A moment bootstrap for the t–J model on the Laves graph at n = 3/8

Spin-½ electrons move on an infinite three-dimensional lattice with sites A, B, C and D in each cell, and the operators c are projected so that no site is doubly occupied. Each cell's bonds, with the far end's cell offset in brackets, are A–B, A–C, A–D, B–C(1,0,0), C–D(0,1,0), D–B(0,0,1). Each site has three bonds.

  H = Σ_bonds [−t T_ij + J(S_i·S_j − (1/4) n_i n_j)],

with T_ij = Σ_σ (c†_iσ c_jσ + h.c.), n_i = n_i↑ + n_i↓ and S_i the spin at i. Here t = 1 and J = 2. There are n = 3/8 electrons per site, or 3/2 per cell, and e is the ground-state energy per site. Which families of operators raise the lower bound on e most?

Bounds on e are rounded outwards (lower ones down, upper ones up), and a tiny safety margin can shift even round values. Gaps and percentages come from the rounded bounds.

For any operators O_a, the matrix ⟨O_a† O_b⟩ is positive semidefinite. The expectation values (moments) of a ground state averaged over the symmetries of H obey this. So the least energy of all symmetric moments that do, and that have the given density, is a lower bound, which a sum of squares certifies. Sites are named by position, so B100 is site B of cell (1,0,0). The equation of motion
  [c↑(A000), H] = −[c↑(B000) + c↑(C000) + c↑(D000)] − 0.5 [n(B000) + n(C000) + n(D000)] c↑(A000) + ([S(B000) + S(C000) + S(D000)]·σ c(A000))↑ + 0.5 n(A000) [c↑(B000) + c↑(C000) + c↑(D000)] − (S(A000)·σ [c(B000) + c(C000) + c(D000)])↑
suggests which O to try, with σ the Pauli matrices.

Positive density matrices on single bonds, kept throughout, give e ≥ −1.1251. At that optimum the amplitudes g = ⟨c†_i↑ c_j↑⟩ around a site have Σg² = 3 × 0.035² ≈ 0.004, within Pauli's limit ⟨n↑⟩(1 − ⟨n↑⟩) = 0.1875 × 0.8125 ≈ 0.152. Operators are taken from windows: those of radius 0 to 4, counted in bonds, around the site A000 hold 1, 4, 10, 22 and 46 sites. Taking as O every c_i and c†_i in the largest window gains nothing at this precision. That optimum has Σg² = 3 × 0.0125² ≈ 0.0005. The site is empty, spin up or spin down with probabilities 0.625, 0.1875 and 0.1875, and Cauchy–Schwarz limits Σg² to 0.625 × 0.1875 ≈ 0.117.

Upper bounds come from trial states. Uncorrelated sites, filled at random, have energy −27/256. A Fermi sea with one fixed spin direction on each site (a net spin of 0.19 per site) gives e ≤ −0.7007. Separate rods holding 5/6 of the bonds, in matrix-product states of bond dimension 120, give e ≤ −0.8262. A gap is the distance from a lower bound to −0.8262, relative to the energy −27/256 + 0.8262 ≈ 0.7207 gained over the uncorrelated sites.

Each round now tries every remaining family and keeps the best. One-site operators fill the window of radius 4, and the others that of radius 3, which has 21 bonds. Here a pair i, j is a bond; a triple i, j, k is any three connected sites; l is two bonds from i; ñ_i = n_i − 2/3. Adjoints and all spin components are included. The 5-site ρ is the density matrix of the sites A000 B000 C000 D000 B001. A ground state also has ⟨[H, O]⟩ = 0, which is tried for number-conserving O of low degree whose equation needs no new moments. Trials above a size limit were skipped. Each entry is the rise of the rounded lower bound, in percent of the distance 0.2989 from −1.1251 to the upper bound, and 0 stands for anything under 0.05.
family | new moments at first | round 1 | round 2 | round 3 | round 4
{n_i, S_i, c†_i c_j} | 240 | 0 | 6.6 | 0 | 0
c_i c_j | 44 | 0 | 0.4 | 0 | 0
ñ_i c_j | 151 | 0 | 5.5 | 2.6 | kept
S_i c_j | 221 | 37.8 | 14.3 | kept | kept
S_i S_j | 65 | 0 | 0 | 0 | 0
c_i c_j c_k | 221 | 0 | 0 | 0.2 | 0.1
c_i c_l | 90 | 0 | 0 | 0 | 0
ñ_i c_l | 277 | 0 | 4.3 | 0.8 | 0.6
S_i c_l | 425 | 0 | 11.7 | 2.1 | not tried
5-site ρ | 456 | 41.1 | kept | kept | kept
⟨[H, O]⟩ = 0 | 0 | no equations | 0.2 | 0 | 0
Once 5-site ρ is in, the gain from S_i c_l grows from 0% to 11.7%. Once 5-site ρ is in, the gain from {n_i, S_i, c†_i c_j} grows from 0% to 6.6%. Most of what S_i c_l offered in round 2 is also supplied by S_i c_j.

In the ladder each row adds to those above it. The last columns are some uncertified means at one optimum. Sums and limits use their unrounded values.
added | moments | largest matrix | seconds for this solve alone | lower bound | gap | T_ij | S_i·S_j | n_i n_j | Σg² | its Cauchy–Schwarz limit
bonds only | 4 | 2 | <0.1 | −1.1251 | 41% | 0.140 | −0.229 | 0.305 | 0.004 | 0.117
c_i | 41 | 46 | <0.1 | −1.1251 | 41% | 0.050 | −0.263 | 0.350 | 0.0005 | 0.117
5-site ρ | 497 | 46 | 0.7 | −1.0022 | 24% | 0.480 | −0.070 | 0.094 | 0.043 | 0.117
S_i c_j | 697 | 88 | 1 | −0.9596 | 19% | 0.462 | −0.059 | 0.120 | 0.040 | 0.117
ñ_i c_j | 936 | 130 | 2 | −0.9519 | 17% | 0.466 | −0.056 | 0.114 | 0.041 | 0.117
ñ_i c_l | 1529 | 190 | 10 | −0.9501 | 17% | 0.469 | −0.055 | 0.111 | 0.041 | 0.117
A spin with three neighbours has Σ_j S_i·S_j ≥ −1.25. In the row 'c_i', a site holds a spin with probability 0.375, which allows −0.469, yet the sum is −0.788. The later rows respect this to 0.01.

From the bound −0.9501 after round 4, leaving out S_i c_j costs 0.0340; c_i costs 0.0247; 5-site ρ costs 0.0204; ñ_i c_j costs 0.0072; ñ_i c_l costs 0.0018.

The gap 0.1239 of the best bound splits among the terms of H by the difference of their uncertified means:
term | coefficient per site | mean in the bound | in the best trial state | part of the gap
T_ij | −1.5 | 0.4688 | 0.3919 | 0.1154
S_i·S_j | 3 | −0.0546 | −0.0503 | 0.0129
n_i n_j | −0.75 | 0.1105 | 0.1166 | −0.0046
These approximate parts add up to 0.1237.

Result: −0.9501 ≤ e ≤ −0.8262, a gap of 17%. The best mean-field energy found, −0.7007, is too high by 0.1255 to 0.2494.